One electron in SiH₃¹⁶⁺, with neighbouring nuclei 0.5 bohr apart

Nuclei of charges 14, 1, 1 and 1 are fixed with the last three 0.5 bohr from the first, in a plane at 120°. In atomic units and in the continuum, an electron has h = −∇²/2 − Σ Zₖ/rₖ. Bound its lowest level E.

Final and intermediate bounds are rounded outwards (lower ones down, upper ones up), with their coefficients rounded in the safe direction and distances between nuclei down. Gaps come from the printed bounds.

1. The united atom. With kinetic shares 14/17, 1/17, 1/17, 1/17, h is an average of atoms of charge 17, so E ≥ −17²/2 = −144.5.

2. A ball around each nucleus. For any vector field F, −∇² ≥ div F − F². Take F outward, of size Z(1 − x²) with x = r/a, in disjoint balls of radius a, and zero outside. In a ball that leaves the potential −W, with W ≤ Z²(1 − x²)²/2 + 2Zx/a + Σ Zₖ/(dₖ − ax), summed over the other nuclei at distances dₖ. That sum is convex, so it lies below its chord. The resulting quartic is convex for x ≥ 0.6, and below that x² − x⁴/2 ≥ 0.82x². Outside the balls the attraction is harmonic, so it peaks on a surface, where it's below W. Hence E ≥ −max W.
Nucleus 1, a = 0.375: the chord runs from 3/0.5 = 6 to 3/0.125 = 24, so
W ≤ 104 + 92.67x − 196x² + 98x⁴ ≤ max(104 + 92.67²/(4·160.72), 98.67) ≤ 117.4.
Nuclei 2, 3 and 4, a = 0.125: the chord runs from 14/0.5 + 2/0.866 ≤ 30.31 to 14/0.375 + 2/0.741 ≤ 40.04, so
W ≤ 30.81 + 25.73x − x² + x⁴/2 ≤ max(30.81 + 0.6·25.73 − 0.36·0.82, 56.04) ≤ 56.1.
So E ≥ −117.4.

3. A trial state. Put e^(−s) at nucleus 1, with s = 14r. Its kinetic energy is (1/2)·14², and its potential is 14·v(s), with v = 1/s − (1/s + 1)e^(−2s).
Charge 14 at the centre: v = 1.
Charge 3 at distance 0.5: s = 7 and v ≥ 0.14285.
So E ≤ (1/2)·14² − 14·(14 + 3·0.14285) ≤ −103.9.

Result: −117.4 ≤ E ≤ −103.9. Relative to the trial state's total binding, 103.9, the gaps are 39.1% (united atom) and 13.0% (balls). The nuclei repel by 42/0.5 + 3/(0.5√3) ≥ 87.4, so the total is at least −30, above the −98 of separated nuclei.

Second case. Nuclei of charges 14, 1, 1 and 1 are fixed with the last three 1.65 bohr from the first, in a plane at 120°.

1. The united atom. As in the last case.

2. A ball around each nucleus.
Nucleus 1, a = 1.2375: the chord runs from 3/1.65 ≤ 1.819 to 3/0.4125 ≤ 7.273, so
W ≤ 99.819 + 28.09x − 196x² + 98x⁴ ≤ max(99.819 + 28.09²/(4·160.72), 29.909) ≤ 101.05.
Nuclei 2, 3 and 4, a = 0.4125: the chord runs from 14/1.65 + 2/2.857 ≤ 9.185 to 14/1.2375 + 2/2.4445 ≤ 12.14, so
W ≤ 9.685 + 7.804x − x² + x⁴/2 ≤ max(9.685 + 0.6·7.804 − 0.36·0.82, 16.989) ≤ 16.99.
So E ≥ −101.05.

3. A trial state. Put e^(−s) at nucleus 1, with s = 14r. Its kinetic energy is (1/2)·14², and its potential is 14·v(s), with v = 1/s − (1/s + 1)e^(−2s).
Charge 14 at the centre: v = 1.
Charge 3 at distance 1.65: s = 23.1 and v ≥ 0.043290.
So E ≤ (1/2)·14² − 14·(14 + 3·0.043290) ≤ −99.81.

Result: −101.05 ≤ E ≤ −99.81. Relative to the trial state's total binding, 99.81, the gaps are 44.8% (united atom) and 1.2% (balls). The nuclei repel by 42/1.65 + 3/(1.65√3) ≥ 26.50, so the total is at least −74.55, above the −98 of separated nuclei.

Third case. Nuclei of charges 14, 1, 1 and 1 are fixed with the last three 3 bohr from the first, in a plane at 120°.

1. The united atom. As in the last case.

2. A ball around each nucleus.
Nucleus 1, a = 2.25: the chord runs from 3/3 = 1 to 3/0.75 = 4, so
W ≤ 99 + 15.45x − 196x² + 98x⁴ ≤ max(99 + 15.45²/(4·160.72), 16.45) ≤ 99.38.
Nuclei 2, 3 and 4, a = 0.75: the chord runs from 14/3 + 2/5.196 ≤ 5.052 to 14/2.25 + 2/4.446 ≤ 6.673, so
W ≤ 5.552 + 4.288x − x² + x⁴/2 ≤ max(5.552 + 0.6·4.288 − 0.36·0.82, 9.34) = 9.34.
So E ≥ −99.38.

3. A trial state. Put e^(−s) at nucleus 1, with s = 14r. Its kinetic energy is (1/2)·14², and its potential is 14·v(s), with v = 1/s − (1/s + 1)e^(−2s).
Charge 14 at the centre: v = 1.
Charge 3 at distance 3: s = 42 and v ≥ 0.023809.
So E ≤ (1/2)·14² − 14·(14 + 3·0.023809) ≤ −98.99.

Result: −99.38 ≤ E ≤ −98.99. Relative to the trial state's total binding, 98.99, the gaps are 46.0% (united atom) and 0.39% (balls). The nuclei repel by 42/3 + 3/(3√3) ≥ 14.57, so the total is at least −84.81, above the −98 of separated nuclei.